A screened interlayer exciton in a magnetic field

For layers 0.5 apart with screening length r₀ = 3, the attraction is modelled as v = ∫₀^∞ e^(−t) dt/√(r² + 0.25 + 9t²). In excitonic units the relative motion in the continuum plane has H = −½∇² + V, with V = −v + 0.00125r² for equal masses and zero pseudomomentum in a field B = 0.1. Enclose E, the lowest level with angular momentum m = 0.

Bounds are rounded outwards (lower ones down, upper ones up), and coefficients so as to lower each tangent and raise the parabola. Gaps and percentages come from the printed numbers.

Near 0, v ≈ 0.6846, and far out v ≈ 1/r − 9.125/r³. Since V ≥ −1/r, the Coulomb level with no nodes, n = 1/2, gives E ≥ −1²/(2·0.5²) = −2. V is convex in 1/r, so it lies above its tangent at r = 1.1, −0.238 − 0.2279/r. Hence E ≥ −0.238 − 0.2279²/(2·0.5²) ≥ −0.3419. V is concave in r², so it lies below the parabola −0.4022 + 0.02114r² that touches at r = 2.2. Its frequency is ω = √0.04228, so E ≤ −0.4022 + ω ≤ −0.1965.

The positive function ψ = (r + 1.5)^(1.2) exp(−0.8r) has
  Hψ/ψ = V − 0.32 + 1.36/(r + 1.5) − 0.12/(r + 1.5)².
Interval arithmetic shows that this exceeds −0.263 everywhere, so by Barta's theorem E does too.
Some values, each from the unrounded v:
r | r·v | V | tangent | parabola | Hψ/ψ
0.06 | 0.0409 | −0.682 | −4.04 | −0.402 | −0.180
0.2 | 0.133 | −0.663 | −1.38 | −0.401 | −0.225
0.5 | 0.293 | −0.586 | −0.694 | −0.397 | −0.256
1 | 0.466 | −0.465 | −0.466 | −0.381 | −0.260
2 | 0.649 | −0.320 | −0.352 | −0.318 | −0.261
3 | 0.747 | −0.238 | −0.314 | −0.212 | −0.262
5 | 0.849 | −0.139 | −0.284 | 0.126 | −0.252
10 | 0.939 | 0.0311 | −0.261 | 1.71 | −0.172

Temple's E ≥ ⟨H⟩ − variance/(ρ − ⟨H⟩) needs a floor ρ under all but one level of m = 0. The tangent at r = 3.5, with n = 3/2, gives −0.0145 − 0.6769²/(2·1.5²) ≥ −0.1164. That is used as ρ. The trial φ = (1 + 0.73r)exp(−0.73r) has Hφ = (0.5329 − 0.1945085r)exp(−0.73r) + Vφ, so ⟨H⟩ ≈ 0.0888 − 0.3547 + 0.0078 = −0.2581, the first term being kinetic, with variance 1.55e-4. Subtracting 1.55e-4/0.142 gives E ≥ −0.2592.

Lehmann's and Ritz's bounds from (1 + αr)exp(−αr), with a geometric sequence of α chosen afresh in each row. The moments (uncertified) are Ritz's, and the variance is that of the mixture with the highest Temple bound. Gaps are relative to the last ⟨v⟩.
functions | first α | ratio | ⟨r⟩ | ⟨v⟩ | variance | lower | upper | gap/⟨v⟩ | seconds, given the α
1 | 0.73 | – | 2.13 | 0.355 | 1.5e-4 | −0.2592 | −0.2580 | 0.0033 | 0.1
2 | 0.75 | 3 | 2.08 | 0.359 | 4.6e-5 | −0.25870 | −0.25838 | 8.8e-4 | 0.02
3 | 0.39 | 2 | 2.02 | 0.363 | 1.8e-5 | −0.25867 | −0.25854 | 3.6e-4 | 0.02
5 | 0.9 | 1.2 | 2.03 | 0.362 | 1.0e-6 | −0.2585647 | −0.2585573 | 2.0e-5 | 0.03
8 | 0.7 | 1.2 | 2.03 | 0.362 | 1.0e-8 | −0.258558172 | −0.258558100 | 2.0e-7 | 0.05

So −0.258558172 ≤ E ≤ −0.258558100. Half of the variance comes from r < 4.1 with one function, and from r < 0.78 with 8. Relative to ⟨v⟩, the earlier lower bounds fall short of the best upper one by 481% (Coulomb), 23% (tangent) and 1.2% (Barta).

Varying r₀:
r₀ | tangent | parabola | lower | upper
1.05 | −0.58 | −0.305 | −0.42499 | −0.42498
2.1 | −0.4177 | −0.234 | −0.31316 | −0.31315
3 | −0.3419 | −0.1965 | −0.25856 | −0.25855
4.2 | −0.2787 | −0.1629 | −0.21126 | −0.21125
8.4 | −0.1742 | −0.102 | −0.12957 | −0.12956